Density-matrix bounds for cyclic CH₅PSi as the Si–C bond stretches, (6e, 6o)

The model geometry is C1, with these bond lengths in Å: Si–C 1.86; C–P 1.92; Si–P 2.23; C–H1 1.09; C–H2 1.09; Si–H3 1.48; Si–H4 1.48; P–H5 1.43. Angles: H1–C–Si 118°, H2–C–Si 120°, H3–Si–C 118°, H4–Si–C 118°, H5–P–C 95°. Dihedrals: P–C–Si–H3 108°, H1–C–Si–P 106°, H2–C–Si–P −111°, H4–Si–C–P −107°, H5–P–C–Si −88°. From there Si–C is set to r = 1.7, 1.86, 2, 2.2, 2.4, 2.6 and 2.9 Å, with the other exactly given coordinates fixed. At each point H is the Coulomb Hamiltonian of 6 electrons in the 6 natural orbitals of a singlet CASSCF/6-31G solution, with 17 inner orbitals kept full. This finite model is defined by its integrals in double precision, and its lower bounds say nothing about the continuum.

Orbitals at 1.86 Å (main atomic weights):
1: σ(Si–H4); H4 1s 33%, Si 3p 28%, Si 3s 17%
2: σ(Si–C, Si–H4); C 2p 39%, Si 3p 37%
3: σ(P–H5); P 3p 47%, H5 1s 44%
4: σ*(Si–C, Si–H, P–H); H5 1s 24%, P 3p 17%, Si 3s 14%
5: σ*(Si–C, P–H5); H5 1s 25%, P 3p 23%, Si 3s 13%
6: σ*(Si–C, Si–H4); Si 3p 49%, H4 1s 26%

E(r) is H's lowest singlet eigenvalue, in millihartree (mEh) from −670.268 hartree. The correlation energy will mean its depth below the restricted Hartree–Fock solution of H that is reached from Φ, the closed-shell determinant of these orbitals with most weight in that state. How do the lower bounds hold up along this path, and do MP2 or coupled cluster fall below them?

Energy bounds are rounded outwards (lower ones down, upper ones up), and MP2, CCSD and CCSD(T) energies towards E. The bounds' gaps, and the percentages that follow, come from the printed numbers, and are rounded up where marked ≤.

⟨H⟩ is linear in the one- and two-electron density matrices (the moments), so its minimum under conditions that every state obeys is a lower bound, here certified in interval arithmetic. The minimizing moments are called the optimum. With annihilators a, occupations n = a†a and their total N, ⟨B†B⟩ ≥ 0 for any linear combination B of monomials aa (D), a†a† (Q) or a†a (G). For aaa (T1) or a†aa (T2), the three-electron terms cancel in ⟨B†B + BB†⟩ ≥ 0. The moments are spin-invariant, and obey the sum rules ⟨X(N − 6)⟩ = ⟨XS_z⟩ = 0 for X = 1 or a†a.

Full CI gives the trial state Ψ, which is numerically exact, so the gaps below are the lower bounds' own slack.
r | natural occupations | weight of Φ | correlation energy | E ≤
1.7 Å | 1.98 1.98 1.97 0.03 0.02 0.02 | 0.97 | 44.5 | −28.536
1.86 Å | 1.98 1.97 1.97 0.03 0.03 0.02 | 0.96 | 47.3 | −47.372
2 Å | 1.98 1.97 1.96 0.04 0.03 0.02 | 0.96 | 50.5 | −46.791
2.2 Å | 1.98 1.97 1.93 0.07 0.03 0.02 | 0.94 | 56.8 | −33.264
2.4 Å | 1.98 1.97 1.88 0.12 0.03 0.02 | 0.91 | 65.7 | −15.254
2.6 Å | 1.98 1.97 1.78 0.22 0.03 0.02 | 0.87 | 78.1 | 1.023
2.9 Å | 1.98 1.97 1.56 0.44 0.03 0.03 | 0.76 | 103 | 17.143

Lower bounds, with each gap as a share of the correlation energy:
r | DQ | DQG | DQG+T1 | DQG+T1+T2
1.7 Å | −49.4 (47%) | −29.055 (1.2%) | −28.563 (0.061%) | −28.538 (≤ 0.0045%)
1.86 Å | −69.4 (47%) | −47.981 (1.3%) | −47.408 (0.076%) | −47.374 (≤ 0.0043%)
2 Å | −69.6 (45%) | −47.512 (1.4%) | −46.837 (0.091%) | −46.793 (≤ 0.0040%)
2.2 Å | −56.0 (40%) | −34.199 (1.6%) | −33.333 (0.12%) | −33.268 (0.0070%)
2.4 Å | −37.9 (34%) | −16.448 (1.8%) | −15.350 (0.15%) | −15.258 (0.0061%)
2.6 Å | −21.9 (29%) | −0.418 (1.8%) | 0.907 (0.15%) | 1.017 (0.0077%)
2.9 Å | −6.9 (23%) | 15.533 (1.6%) | 17.024 (0.12%) | 17.137 (0.0058%)
mean seconds | 0.04 | 0.09 | 0.2 | 1.1

Next is the DQG optimum, uncertified. An eigenvalue is the least value of a condition's mean square over B with coefficients of norm 1 (– if above −10⁻⁵).
r | DQG gap | largest difference from Ψ's occupations | T1 eigenvalue | T2 eigenvalue | gap closed by T1
1.7 Å | 0.519 | 0.0010 | −0.0044 | −0.011 | 95%
1.86 Å | 0.609 | 0.0014 | −0.0049 | −0.014 | 94%
2 Å | 0.721 | 0.0011 | −0.0048 | −0.014 | 94%
2.2 Å | 0.935 | 0.0010 | −0.0058 | −0.015 | 93%
2.4 Å | 1.194 | 0.0013 | −0.0065 | −0.015 | 92%
2.6 Å | 1.441 | 0.0014 | −0.0066 | −0.013 | 92%
2.9 Å | 1.610 | 0.0016 | −0.0078 | −0.014 | 93%

At 1.86 Å, Ψ has the leading weights |222000⟩ 0.963, |220110⟩ 0.0055, |112101⟩ 0.0038 (digits are occupations of that point's natural orbitals, in order). The DQG optimum violates T1, for example on orbitals 1 [σ(Si–H4)], 2 [σ(Si–C, Si–H4)], 4 [σ*(Si–C, Si–H, P–H)], 5 [σ*(Si–C, P–H5)] and 6 [σ*(Si–C, Si–H4)]. Take B₁ = a₆↑a₅↑a₁↓ and B₂ = a₅↑a₄↑a₂↓ (braces are anticommutators).
rounded mean of | Ψ | DQG
{B₁†, B₁} = n₁↓n₅↑n₆↑ + (1−n₁↓)(1−n₅↑)(1−n₆↑) = 1 − n₁↓ − n₅↑ − n₆↑ + n₁↓n₅↑ + n₁↓n₆↑ + n₅↑n₆↑ | 0.0039 | 0.0067
{B₂†, B₂} = n₂↓n₄↑n₅↑ + (1−n₂↓)(1−n₄↑)(1−n₅↑) | 0.0051 | 0.0015
{B₁†, B₂} = −[n₅↑ + (1−n₅↑)]a†₁↓a†₆↑a₄↑a₂↓ = −a†₁↓a†₆↑a₄↑a₂↓ | 0.0040 | 0.0044
In the last column the cross term's size exceeds the Cauchy–Schwarz limit √(0.0067×0.0015) = 0.0032. For B = B₁ − 2B₂, ⟨B†B + BB†⟩ = 0.0067 + 4×0.0015 − 4×0.0044 = −0.0049, against 0.0083 in Ψ. Alone, this 2×2 block gains next to nothing.

That optimum also violates T2, for example on orbitals 4 [σ*(Si–C, Si–H, P–H)], 5 [σ*(Si–C, P–H5)] and 6 [σ*(Si–C, Si–H4)]. Take B₁ = a†₆↓a₅↑a₄↑ and B₂ = a†₅↓a₅↑a₄↑.
rounded mean of | Ψ | DQG
{B₁†, B₁} = n₄↑n₅↑(1−n₆↓) + (1−n₄↑)(1−n₅↑)n₆↓ = n₆↓ + n₄↑n₅↑ − n₄↑n₆↓ − n₅↑n₆↓ | 0.0047 | 0.0050
{B₂†, B₂} = n₄↑n₅↑(1−n₅↓) + (1−n₄↑)(1−n₅↑)n₅↓ | 0.0020 | 0.0009
{B₁†, B₂} = −[n₄↑n₅↑ − (1−n₄↑)(1−n₅↑)]a†₅↓a₆↓ = (1 − n₄↑ − n₅↑)a†₅↓a₆↓ | 0.0003 | 0.0030
In the last column the cross term's size exceeds the Cauchy–Schwarz limit √(0.0050×0.0009) = 0.0021. For B = B₁ − 2B₂, ⟨B†B + BB†⟩ = 0.0050 + 4×0.0009 − 4×0.0030 = −0.0034, against 0.0115 in Ψ. Alone, this 2×2 block gains next to nothing.

At 2.9 Å, where the DQG gap is largest in mEh, Ψ has the leading weights |222000⟩ 0.760, |220200⟩ 0.212, |112011⟩ 0.0066. The DQG optimum violates T2, for example on orbitals 2 [σ(P–H5)], 3 [mixed] and 4 [σ*(Si–C)]. Take B₁ = a†₄↓a₃↓a₂↑ and B₂ = a†₃↑a₄↑a₂↑.
rounded mean of | Ψ | DQG
{B₁†, B₁} = n₂↑n₃↓(1−n₄↓) + (1−n₂↑)(1−n₃↓)n₄↓ = n₄↓ + n₂↑n₃↓ − n₂↑n₄↓ − n₃↓n₄↓ | 0.772 | 0.788
{B₂†, B₂} = n₂↑(1−n₃↑)n₄↑ + (1−n₂↑)n₃↑(1−n₄↑) | 0.226 | 0.210
{B₁†, B₂} = [n₂↑ + (1−n₂↑)]a†₃↑a†₃↓a₄↓a₄↑ = a†₃↑a†₃↓a₄↓a₄↑ | −0.412 | −0.412
In the last column the cross term's size exceeds the Cauchy–Schwarz limit √(0.788×0.210) = 0.407. For B = B₁ + 2B₂, ⟨B†B + BB†⟩ = 0.788 + 4×0.210 − 4×0.412 = −0.020, against 0.028 in Ψ. Alone, this 2×2 block gives E ≥ 15.539, closing 0.4% of the gap.

That optimum also violates T1, for example on orbitals 2 [σ(P–H5)], 3 [mixed] and 4 [σ*(Si–C)]. Take B₁ = a₃↓a₃↑a₂↑ and B₂ = a₄↓a₄↑a₂↑.
rounded mean of | Ψ | DQG
{B₁†, B₁} = n₂↑n₃↑n₃↓ + (1−n₂↑)(1−n₃↑)(1−n₃↓) = 1 − n₂↑ − n₃↑ − n₃↓ + n₂↑n₃↑ + n₂↑n₃↓ + n₃↑n₃↓ | 0.772 | 0.789
{B₂†, B₂} = n₂↑n₄↑n₄↓ + (1−n₂↑)(1−n₄↑)(1−n₄↓) | 0.226 | 0.210
{B₁†, B₂} = [n₂↑ + (1−n₂↑)]a†₃↑a†₃↓a₄↓a₄↑ = a†₃↑a†₃↓a₄↓a₄↑ | −0.412 | −0.412
In the last column the cross term's size exceeds the Cauchy–Schwarz limit √(0.789×0.210) = 0.407. For B = B₁ + 2B₂, ⟨B†B + BB†⟩ = 0.789 + 4×0.210 − 4×0.412 = −0.019, against 0.028 in Ψ. Alone, this 2×2 block gives E ≥ 15.538, closing 0.3% of the gap.

MP2, CCSD (iterated from the CISD amplitudes) and CCSD(T) are floating-point values for the same H, on the restricted Hartree–Fock solution that Φ relaxes to. A value below a lower bound is marked with the first rung that shows it. Unmarked values lie above E.
r | HOMO–LUMO gap (hartree) | MP2 | CCSD | CCSD(T)
1.7 Å | 0.94 | −13.2 | −28.507 | −28.526
1.86 Å | 0.88 | −30.6 | −47.334 | −47.359
2 Å | 0.76 | −28.3 | −46.741 | −46.773
2.2 Å | 0.60 | −11.2 | −33.192 | −33.239
2.4 Å | 0.48 | 12.3 | −15.156 | −15.222
2.6 Å | 0.38 | 36.4 | 1.136 | 1.049
2.9 Å | 0.28 | 68.3 | 17.217 | 17.113 < DQG+T1+T2
CCSD(T) is below this H's exact energy at 2.9 Å, by at least 17.137 − 17.113 = 0.024 mEh (0.023% of the correlation energy).

One point's lower bound and another's upper bound enclose E(2.9 Å) − E(1.86 Å), which the trial energies put at 64.515.
conditions | at least | at most | width over that
DQG | 15.533 − (−47.372) = 62.905 | 17.143 − (−47.981) = 65.124 | 3.4%
DQG+T1 | 17.024 − (−47.372) = 64.396 | 17.143 − (−47.408) = 64.551 | 0.24%
DQG+T1+T2 | 17.137 − (−47.372) = 64.509 | 17.143 − (−47.374) = 64.517 | 0.012%
DQG+T1 proves that 1.86 Å is the lowest of these points in this orbital space, whereas DQG cannot rule out 2 Å.